The equation of state of the t–J model on the chain

Spin-½ electrons move on an infinite one-dimensional lattice, and the operators c are projected so that no site is doubly occupied. The bonds are j–(j+1). Each site has two bonds.

  H = Σ_bonds [−t T_ij + J(S_i·S_j − (1/4) n_i n_j)],

with T_ij = Σ_σ (c†_iσ c_jσ + h.c.), n_i = n_i↑ + n_i↓ and S_i the spin at i. Here t = 1 and J = 0.2. Let e(n) be the ground-state energy per site at n electrons per site. What do bounds on it prove about the chemical potential, the charge gap at n = 1/2 and phase separation?

Bounds are rounded outwards (lower ones down, upper ones up), the lines' intercepts down and trial values Φ up; a tiny safety margin can shift even round values. Percentages come from the printed numbers.

Lower bounds come from Anderson's argument. In a symmetry-averaged state equivalent terms have equal means, so one cell of H − μ Σ n_i has the same mean as any cluster operator h with the same total coefficient for each type of term. That mean is at least the lowest level of h over all particle numbers. The coefficients are optimized on the sites 0 1 2 3 4, and then on 0 1 2 3 4 5 6 7 8 9, there with T_ij and S_i·S_j allowed on further pairs, in 11 s a point. Upper bounds are from matrix-product states of bond dimension up to 56. The gap between the two is given relative to the energy that the upper bound gains over uncorrelated sites, filled at random.

At n = 1/2, with sites numbered from 1 as listed, the coefficients on five sites, at μ = −0.14, round to
  h = −0.34(T_12 + T_45)/2 − 0.66(T_23 + T_34)/2 + 0.13(S_1·S_2 + S_4·S_5)/2 + 0.07(S_2·S_3 + S_3·S_4)/2 + 0.01(n_1 n_2 + n_4 n_5)/2 − 0.06(n_2 n_3 + n_3 n_4)/2 + 0.02(n_1 + n_5)/2 + 0.07(n_2 + n_4)/2 + 0.05 n_3.
With 0, 1, 2, … electrons the lowest levels are about 0.00, −0.46, −0.619, −0.620, −0.48, −0.02. The proved minimum gives e ≥ −0.6203 − 0.14 × 0.5 = −0.6903. A separate certificate, not shown, has less rounded coefficients, and its own minimum over all particle numbers gives −0.6898.

The table's other lower bounds, including all those on 10 sites, come from separate certificates that are not shown. Unless stated otherwise, what follows uses the better lower bound in each row. Each certificate holds at every density, as a line of slope μ below e(n).
n | lower bound, 5 sites | lower bound, 10 sites | upper bound | uncorrelated sites | gap | the better bound's line
1/5 | −0.4001 | −0.3813 | −0.3749 | −0.0020 | 1.7% | −0.0383 − 1.715n
1/4 | −0.4734 | −0.4577 | −0.4518 | −0.0031 | 1.3% | −0.092 − 1.463n
1/3 | −0.5832 | −0.5642 | −0.5564 | −0.0056 | 1.4% | −0.2142 − 1.05n
1/2 | −0.6898 | −0.6687 | −0.6577 | −0.0125 | 1.7% | −0.6192 − 0.099n
2/3 | −0.6323 | −0.6117 | −0.6029 | −0.0222 | 1.5% | −1.1217 + 0.765n
3/4 | −0.5484 | −0.5287 | −0.5216 | −0.0281 | 1.4% | −1.413 + 1.179n
4/5 | −0.4904 | −0.4663 | −0.4584 | −0.0320 | 1.9% | −1.5407 + 1.343n
Exactly, e(0) = 0.

Since e is convex, its slopes on either side of n lie between those of any chords to a lower and a higher density. The best chords give:
  n = 1/5: μ ≥ (−0.3813 − 0)/0.2 ≥ −1.91 and μ ≤ (−0.4518 + 0.3813)/0.05 ≤ −1.41
  n = 1/4: μ ≥ (−0.4577 + 0.3749)/0.05 ≥ −1.66 and μ ≤ (−0.5564 + 0.4577)/(1/12) ≤ −1.18
  n = 1/3: μ ≥ (−0.5642 + 0.4518)/(1/12) ≥ −1.35 and μ ≤ (−0.6577 + 0.5642)/(1/6) ≤ −0.56
  n = 1/2: μ ≥ (−0.6687 + 0.5564)/(1/6) ≥ −0.68 and μ ≤ (−0.6029 + 0.6687)/(1/6) ≤ 0.40
  n = 2/3: μ ≥ (−0.6117 + 0.6577)/(1/6) ≥ 0.27 and μ ≤ (−0.5216 + 0.6117)/(1/12) ≤ 1.09
  n = 3/4: μ ≥ (−0.5287 + 0.6029)/(1/12) ≥ 0.89 and μ ≤ (−0.4584 + 0.5287)/0.05 ≤ 1.41
  n = 4/5: μ ≥ (−0.4663 + 0.5216)/0.05 ≥ 1.10
The charge gap at n = 1/2, the jump of the slope, is at most 0.40 + 0.68 = 1.08. Chords cannot show that it is positive.

If two densities coexist, e is linear between them. That rules out these pairs, and any that enclose them:
  0 and 1/4: mixed with weights 1/5 and 4/5, they have energy at least −0.3662, but e(1/5) ≤ −0.3749;
  1/5 and 1/3: mixed with weights 5/8 and 3/8, they have energy at least −0.4499, but e(1/4) ≤ −0.4518;
  1/4 and 1/2: mixed with weights 2/3 and 1/3, they have energy at least −0.5281, but e(1/3) ≤ −0.5564;
  1/3 and 2/3: mixed with weights 1/2 and 1/2, they have energy at least −0.5880, but e(1/2) ≤ −0.6577;
  1/2 and 3/4: mixed with weights 1/3 and 2/3, they have energy at least −0.5754, but e(2/3) ≤ −0.6029;
  2/3 and 4/5: mixed with weights 3/8 and 5/8, they have energy at least −0.5209, but e(3/4) ≤ −0.5216.

At a given μ the density minimizes e − μn. A line a + sn and a trial value Φ of e − μn then require a + (s − μ)n ≤ Φ.
  At μ = −1.1 the state with n = 1/3 reaches −0.1897, so n ≥ (−0.1897 + 0.0920)/(−1.463 + 1.1) ≥ 0.26 and n ≤ (−0.1897 + 0.6192)/(−0.099 + 1.1) ≤ 0.43.
  At μ = −0.5 the state with n = 1/2 reaches −0.4077, so n ≥ (−0.4077 + 0.2142)/(−1.05 + 0.5) ≥ 0.35 and n ≤ (−0.4077 + 0.6192)/(−0.099 + 0.5) ≤ 0.53.
  At μ = 0.1 the state with n = 1/2 reaches −0.7077, so n ≥ (−0.7077 + 0.6192)/(−0.099 − 0.1) ≥ 0.44 and n ≤ (−0.7077 + 1.1217)/(0.765 − 0.1) ≤ 0.63.
  At μ = 0.7 the state with n = 2/3 reaches −1.0695, so n ≥ (−1.0695 + 0.6192)/(−0.099 − 0.7) ≥ 0.56 and n ≤ (−1.0695 + 1.4130)/(1.179 − 0.7) ≤ 0.72.